Band bottom of a tetragonal array of quantum dots with space group P4/mmm

A particle in the infinite continuum has H = −∇²/(4π²) + V. The cell is spanned by perpendicular vectors of lengths 1, 1 and 0.8. With centres in fractional coordinates, V = −0.2 in a ball of radius 0.22 centred at (1/2, 1/2, 1/2); and V = 0 elsewhere. Bound its least energy E₀.

Bounds are rounded outwards (lower ones down, upper ones up), and each term in a sum's upper bound is rounded up. Percentage widths come from the printed numbers.

The balls fill f = (4π/3)×0.22³/0.8 ≈ 0.055753 of the cell. So ⟨V⟩ ≈ −0.0111506, its variance is σ² ≈ 0.0021058, and −0.2 ≤ E₀ ≤ −0.011150. Wave vectors are listed in the reciprocal basis, so exp(2πi G·r) is periodic for integers G = (h, j, l), and |G|² = h² + j² + 1.5625l². The ground state is periodic, and every wave but the constant has kinetic energy t = |G|² ≥ 1. Temple's bound is ⟨V⟩ − σ²/(1 − 0.2 − ⟨V⟩) ≥ −0.01375. Capping all those t at 1 lowers H to 1 + V minus the projector on the constant. So E is a lower bound if 1 + V − E is positive, with harmonic mean at least 1. At E = −0.013704 that mean is 1/(0.055753/0.813704 + 0.944247/1.013704) ≈ 1.0000005.

The Fourier coefficients are V(G) = V f F S, where F = 3(sin x − x cos x)/x³ at x = 2π|G| × radius, and S is the mean of exp(−2πi G·r) over the centres. Let w sum |V(G)|² over a set of equivalent G, so that by Parseval the w total σ². Off the constant, H ≥ t − 0.2, so by the Schur complement any E below 0.8 with Σ w/(t − 0.2 − E) ≤ ⟨V⟩ − E is a lower bound. Try E = −0.012148, with F and w calculated from unrounded values:

G | count | t | x | F | S | w | w/(t − 0.187852) ≤
(1, 0, 0) | 4 | 1 | 1.38 | 0.822 | −1 | 0.0003356 | 0.0004133
(0, 0, 1) | 2 | 1.5625 | 1.73 | 0.732 | −1 | 0.0001331 | 0.0000969
(1, 1, 0) | 4 | 2 | 1.95 | 0.666 | 1 | 0.00022091 | 0.0001220
(1, 0, 1) | 8 | 2.5625 | 2.21 | 0.589 | 1 | 0.0003447 | 0.0001452
(1, 1, 1) | 8 | 3.5625 | 2.61 | 0.465 | −1 | 0.0002155 | 0.0000639
(2, 0, 0) | 4 | 4 | 2.76 | 0.417 | 1 | 8.66×10⁻⁵ | 0.0000228
(2, 1, 0) | 8 | 5 | 3.09 | 0.319 | −1 | 0.0001011 | 0.0000211
(2, 0, 1) | 8 | 5.5625 | 3.26 | 0.270 | −1 | 7.25×10⁻⁵ | 0.0000135

The remaining 0.0005958, or 28% of σ², has t ≥ 6.25 and adds at most 0.0000983. The total, 0.0009970, is under ⟨V⟩ − E ≥ 0.0009974, so E₀ ≥ −0.012148, which beats −0.013704.

In real space, cut out a ball of radius 0.4 around each dot, with a free (Neumann) wall, which can only lower the energy. These don't overlap, and H ≥ 0 between them. At E = −0.034647 the radial solution sin(qr)/r has q ≈ 2.555, no node, and u′/u ≈ −0.4891 at r = 0.22. The outer solution, with decay rate 1.1695 and no slope at the wall, has the lower value −0.4893 there. Joined, they make a positive u with Hu ≥ Eu, so E₀ ≥ −0.034647, which is no better than −0.012148.

Now keep all waves below t = Λ, and write [g] for a function's matrix in them. Schur's bound subtracts ([V²] − [V]²)/(Λ − 0.2 − E) from [V]. Capping the kinetic energy at Λ replaces [V] by [1/(Λ + V − E)]⁻¹ − Λ + E, since a positive g is at least [1/g]⁻¹. Either way, E is a lower bound if t plus that matrix has no eigenvalue below E.

waves | Λ | Ritz (upper) | Schur | capped | width/(⟨V⟩ − E₀) | time
1 | 1 | −0.0111 | −0.0138 | −0.0138 | 310% | 6 ms
19 | 3.56 | −0.01185 | −0.01222 | −0.01221 | 41% | 10 ms
47 | 6.25 | −0.01198 | −0.01210 | −0.01210 | 14% | 15 ms
153 | 13 | −0.012008 | −0.012050 | −0.012049 | 4.7% | 64 ms
395 | 24.25 | −0.012019 | −0.012034 | −0.012033 | 1.6% | 0.4 s
1011 | 45 | −0.0120214 | −0.0120273 | −0.0120273 | 0.68% | 4.5 s

So −0.0120273 ≤ E₀ ≤ −0.0120214. The table's percentages take ⟨V⟩ − E₀ as 0.0008708. From 153 waves on, the width falls about as Λ^−1.6. The Ritz state has kinetic energy 0.00093, and 6.5% of its weight in the balls, which fill 5.6%.

Second-order perturbation theory has Σw/t ≈ 0.0003356 + 0.0000852 + 0.0001105 + 0.0001345 + 0.0000605 + 0.0000217 + 0.0000202 + 0.0000130, plus at most 0.0000954. Its energy, in [−0.012028, −0.011931], isn't placed on either side of E₀ by these bounds.

At other strengths:

V scaled by | ⟨V⟩ | capped, one wave | E₀ from 395 waves
−1 | 0.011151 | 0.009365 | [0.010382, 0.010394]
0.25 | −0.002788 | −0.002926 | [−0.0028399, −0.0028391]
1 | −0.011151 | −0.013704 | [−0.012033, −0.012019]
4 | −0.044602 | −0.133672 | [−0.06255, −0.06223]